Which solvable potential comes closest to the Morse potential?

In the continuum in three dimensions, H = −∇² + V(r) (ħ = 1, mass ½), with V(r) = 300(2e^(−2r) − 2e^(−r)). With n radial nodes, bound the levels (n = 0, ℓ = 1), (n = 1, ℓ = 0), (n = 1, ℓ = 1) and (n = 2, ℓ = 0) by pointwise comparison with solvable potentials. Errors, in brackets, are relative to the binding energy.

Bounds are rounded outwards (lower ones down, upper ones up). Errors and the gap come from the printed numbers.

Let U be V plus the centrifugal term. If U − W ≥ c everywhere, min–max puts each level above c plus W's level, and U − W ≤ c puts it below. Each c is proved in interval arithmetic, for rounded parameters. Only some of the forms tried are listed. On each side the last is the best, leaving aside any that barely improves on a simpler one. Errors are measured from the middle of the node count's interval.

For n = 0, ℓ = 1, U = 300(2e^(−2r) − 2e^(−r)) + 2/r², and a validated node count gives −133.714 < E < −133.713.
- The Coulomb form, W = s(s − 1)/r² − b/r, has the level −b²/(2n + 2s)². With s = 2 and b = 10.4: W = 2/r² − 10.4/r and U − W ≥ −135.69, tightest at r ≈ 0.76. Adding −(10.4/4)² ≈ −6.76 gives E ≥ −142.5 (6.6%).
- The Morse form, W = α²b²(e^(−2α(r − s)) − 2e^(−α(r − s))), has the level −α²(b − n − ½)² if b > n + ½, on the whole line, which only lowers it. With α = 1.2, s = 0.728 and b = 8.76: W = 110.502144[e^(−2.4(r − 0.728)) − 2e^(−1.2(r − 0.728))] and U − W ≥ −35.636, tightest at r ≈ 0.50 and 0.91. Adding −(1.2·8.26)² ≈ −98.248 gives E ≥ −133.89 (0.13%).
- From below, the search found no gain from moving s away from 2 in the Coulomb form.
- Kratzer, with s = 11.5 and b = 319: W = 120.75/r² − 319/r and U − W ≤ 64.83, tightest at r ≈ 0.78 and 3.0. Adding −(319/23)² ≈ −192.36 gives E ≤ −127.5 (4.6%).
- The pseudoharmonic form, W = s(s − 1)/r² + b²r², has the level b(4n + 2s + 1). With s = 3.75 and b = 6.1: W = 10.3125/r² + 37.21r² and U − W ≤ −185.042, tightest at r ≈ 0.60 and 1.0. Adding 6.1·8.5 ≈ 51.850 gives E ≤ −133.19 (0.39%).
The gap is 0.52%. This is how far the two best curves lie from U:
r | 0.41 | 0.59 | 0.79 | 1 | 1.3
probability inside r | 2% | 15% | 49% | 83% | 99%
Morse, below | 0.25 | 0.07 | 0.05 | 0.04 | 1.11
pseudoharmonic, above | 4.59 | 0.02 | 0.22 | 0.01 | 1.72

For n = 1, ℓ = 0, U = 300(2e^(−2r) − 2e^(−r)), and a validated node count gives −115.440 < E < −115.439.
- Coulomb, with s = 1 and b = 10.5: W = −10.5/r and U − W ≥ −135.6, tightest at r ≈ 0.76. Adding −(10.5/4)² ≈ −6.9 gives E ≥ −143 (24%).
- Morse, with α = 1, s = 0.693 and b = 12.2: W = 148.84[e^(−2(r − 0.693)) − 2e^(−(r − 0.693))] and U − W ≥ −1.161, tightest at r ≈ 0.71. Adding −(1·10.7)² ≈ −114.490 gives E ≥ −115.66 (0.19%).
- Kratzer, with s = 11.8 and b = 333: W = 127.44/r² − 333/r and U − W ≤ 68.8, tightest at r ≈ 0.81 and 2.9. Adding −(333/25.6)² ≈ −169.2 gives E ≤ −100 (13%).
- Pseudoharmonic, with s = 3.13 and b = 5.72: W = 6.6669/r² + 32.7184r² and U − W ≤ −178, tightest at r ≈ 0.48 and 1.2. Adding 5.72·11.26 ≈ 64.41 gives E ≤ −113.5 (1.7%).

For n = 1, ℓ = 1, U = 300(2e^(−2r) − 2e^(−r)) + 2/r², and a validated node count gives −110.715 < E < −110.714.
- Coulomb, with s = 2 and b = 22: W = 2/r² − 22/r and U − W ≥ −121.1, tightest at r ≈ 0.83. Adding −(22/6)² ≈ −13.4 gives E ≥ −135 (22%).
- Morse, with α = 1.1, s = 0.731 and b = 10.4: W = 130.8736[e^(−2.2(r − 0.731)) − 2e^(−1.1(r − 0.731))] and U − W ≥ −15.315, tightest at r ≈ 0.55 and 1.2. Adding −(1.1·8.9)² ≈ −95.844 gives E ≥ −111.16 (0.40%).
- Kratzer, with s = 12 and b = 337: W = 132/r² − 337/r and U − W ≤ 69.8, tightest at r ≈ 0.83 and 2.9. Adding −(337/26)² ≈ −168.0 gives E ≤ −98 (11%).
- Pseudoharmonic, with s = 3.5 and b = 5.74: W = 8.75/r² + 32.9476r² and U − W ≤ −178.41, tightest at r ≈ 0.49 and 1.2. Adding 5.74·12 ≈ 68.88 gives E ≤ −109.5 (1.1%).

For n = 2, ℓ = 0, U = 300(2e^(−2r) − 2e^(−r)), and a validated node count gives −94.813 < E < −94.812.
- Coulomb, with s = 1 and b = 21.8: W = −21.8/r and U − W ≥ −121.29, tightest at r ≈ 0.82. Adding −(21.8/6)² ≈ −13.20 gives E ≥ −134.5 (42%).
- Morse, with α = 1, s = 0.693 and b = 12.2: W = 148.84[e^(−2(r − 0.693)) − 2e^(−(r − 0.693))] and U − W ≥ −1.161, tightest at r ≈ 0.71. Adding −(1·9.7)² ≈ −94.090 gives E ≥ −95.26 (0.47%).
- Kratzer, with s = 12 and b = 340: W = 132/r² − 340/r and U − W ≤ 70.49, tightest at r ≈ 0.83 and 2.9. Adding −(340/28)² ≈ −147.45 gives E ≤ −76.9 (19%).
- Pseudoharmonic, with s = 2.82 and b = 5.3: W = 5.1324/r² + 28.09r² and U − W ≤ −169.14, tightest at r ≈ 0.40 and 1.4. Adding 5.3·14.64 ≈ 77.59 gives E ≤ −91.5 (3.5%).

By these comparisons, the step from (n = 0, ℓ = 1) up to (n = 1, ℓ = 0) is between 17.5 and 20.4, which proves their order.